Two strictly correlated electrons in a nanocrystal of 16 cubes

In continuous space, the density ρ is constant on unit cubes, listed with their lowest corners: A (1,2,0) 0.05, B (1,0,1) 0.05, C (0,1,1) 0.1, D (1,1,1) 0.1, E (1,2,1) 0.15, F (1,0,2) 0.1, G (2,0,2) 0.05, H (0,1,2) 0.1, J (1,1,2) 0.3, K (2,1,2) 0.1, L (0,2,2) 0.15, M (1,2,2) 0.25, P (2,2,2) 0.15, Q (0,3,2) 0.1, R (1,3,2) 0.1, Y (1,2,3) 0.15. Pairs at distance d repel with w = 1/d. V is the least mean repulsion of any plan, a joint distribution of the 2 positions with density ρ.

Bounds on V are rounded outwards (lower ones down, upper ones up). Gaps come from the printed numbers.

With ∫rρ = (2.85, 4.1, 4.65) and ∫r²ρ = 26.500, the mean d² of a pair is at most 2(26.500 − 46.555/2) = 6.445, which would need a fixed centre of mass. As w is falling and convex in d², V ≥ 0.393.

A plan on cell centres becomes a continuous one, with the same distances, when all particles slide together across their cells. This one gives V ≤ 0.487:
probability | cells | d² | repulsion, rounded
0.05 | AJ | 5 | 0.447
0.05 | BM | 5 | 0.447
0.1 | CM | 3 | 0.577
0.1 | DY | 5 | 0.447
0.05 | EF | 5 | 0.447
0.05 | EJ | 2 | 0.707
0.05 | EY | 4 | 0.500
0.05 | FM | 4 | 0.500
0.05 | GM | 5 | 0.447
0.1 | HP | 5 | 0.447
0.1 | JQ | 5 | 0.447
0.1 | JR | 4 | 0.500
0.1 | KL | 5 | 0.447
0.05 | LP | 4 | 0.500

For a lower bound, take any plan and round each coordinate up or down at random, independently and without bias, to a mesh of spacing h. That adds a variance of h²/6 on average, so if w″ ≤ κ the repulsion rises by at most κh²/6 for each pair and axis, or κh²/2 in all. Lowering 1/d to (3c² − d²)/(2c³) for d < c makes κ = 2/c³. Whatever the plan, each cell's weight goes equally to its corners, giving node occupations m. So for any potential u on the nodes, the rounded plan costs at least the mesh bound, Σmu + min(repulsion − Σu), minimized over all their configurations. For h = 1 and c = 2.5, with an optimal u rounded:
y = 2, z = 0, x = 1, 2: m = 0.00625, 0.00625; u = 0.032, 0.015
y = 3, z = 0, x = 1, 2: m = 0.00625, 0.00625; u = 0.015, 0
y = 0, z = 1, x = 1, 2: m = 0.00625, 0.00625; u = 0.029, 0.019
y = 1, z = 1, x = 0, 1, 2: m = 0.0125, 0.03125, 0.01875; u = 0.057, 0.102, 0.085
y = 2, z = 1, x = 0, 1, 2: m = 0.0125, 0.05, 0.0375; u = 0.077, 0.153, 0.139
y = 3, z = 1, x = 1, 2: m = 0.025, 0.025; u = 0.119, 0.104
y = 0, z = 2, x = 1, 2, 3: m = 0.01875, 0.025, 0.00625; u = 0.065, 0.05, 0.011
y = 1, z = 2, x = 0, 1, 2, 3: m = 0.025, 0.09375, 0.0875, 0.01875; u = 0.102, 0.177, 0.16, 0.085
y = 2, z = 2, x = 0, 1, 2, 3: m = 0.04375, 0.14375, 0.13125, 0.03125; u = 0.141, 0.26, 0.235, 0.119
y = 3, z = 2, x = 0, 1, 2, 3: m = 0.03125, 0.09375, 0.08125, 0.01875; u = 0.119, 0.193, 0.178, 0.102
y = 4, z = 2, x = 0, 1, 2: m = 0.0125, 0.025, 0.0125; u = 0.044, 0.083, 0.066
y = 0, z = 3, x = 1, 2, 3: m = 0.0125, 0.01875, 0.00625; u = 0.05, 0.035, 0
y = 1, z = 3, x = 0, 1, 2, 3: m = 0.0125, 0.0625, 0.06875, 0.01875; u = 0.082, 0.156, 0.141, 0.067
y = 2, z = 3, x = 0, 1, 2, 3: m = 0.03125, 0.11875, 0.11875, 0.03125; u = 0.124, 0.228, 0.203, 0.102
y = 3, z = 3, x = 0, 1, 2, 3: m = 0.03125, 0.09375, 0.08125, 0.01875; u = 0.1, 0.175, 0.158, 0.075
y = 4, z = 3, x = 0, 1, 2: m = 0.0125, 0.025, 0.0125; u = 0.025, 0.066, 0.052
y = 2, z = 4, x = 1, 2: m = 0.01875, 0.01875; u = 0.104, 0.089
y = 3, z = 4, x = 1, 2: m = 0.01875, 0.01875; u = 0.089, 0.075
Rounded down, Σmu is 0.3069 and the minimum is 0.0725, with particles at (1, 1, 2) and (2, 4, 3).

Finer meshes, with upper bounds from sliding plans across cells of side h (the best of which stands for V in gap/V), give
h | nodes | c | mesh bound | κh²/2, rounded up | V ≥ | V ≤ | gap/V | time
1 | 54 | 2.5 | 0.379 | 0.064 | 0.315 | 0.487 | 40% | 0.03 s
1/2 | 255 | 2.3 | 0.410 | 0.021 | 0.389 | 0.443 | 13% | 0.1 s
1/3 | 700 | 2.3 | 0.4160 | 0.0092 | 0.4068 | 0.4336 | 6.2% | 0.7 s
1/4 | 1485 | 2.3 | 0.4179 | 0.0052 | 0.4127 | 0.4307 | 4.2% | 4 s

Averages over the finest plan (uncertified):
one electron in | its partner's position | distance
A, around (1.5, 2.5, 0.5) | (1.4, 1.9, 2.8) | 2.4
B, around (1.5, 0.5, 1.5) | (1.4, 2.6, 2.7) | 2.5
C, around (0.5, 1.5, 1.5) | (2.0, 2.4, 2.8) | 2.3
D, around (1.5, 1.5, 1.5) | (1.3, 2.7, 3.3) | 2.3
E, around (1.5, 2.5, 1.5) | (1.4, 1.6, 3.2) | 2.2
F, around (1.5, 0.5, 2.5) | (1.5, 2.7, 2.2) | 2.4
G, around (2.5, 0.5, 2.5) | (1.1, 2.4, 2.3) | 2.4
H, around (0.5, 1.5, 2.5) | (2.3, 2.6, 2.2) | 2.3
J, around (1.5, 1.5, 2.5) | (1.2, 3.2, 2.1) | 2.3
K, around (2.5, 1.5, 2.5) | (0.5, 2.5, 2.4) | 2.3
L, around (0.5, 2.5, 2.5) | (2.4, 1.6, 2.4) | 2.3
M, around (1.5, 2.5, 2.5) | (1.4, 0.8, 1.9) | 2.4
P, around (2.5, 2.5, 2.5) | (0.5, 1.7, 2.2) | 2.3
Q, around (0.5, 3.5, 2.5) | (1.7, 1.5, 2.4) | 2.4
R, around (1.5, 3.5, 2.5) | (1.4, 1.3, 2.3) | 2.3
Y, around (1.5, 2.5, 3.5) | (1.4, 1.9, 1.5) | 2.3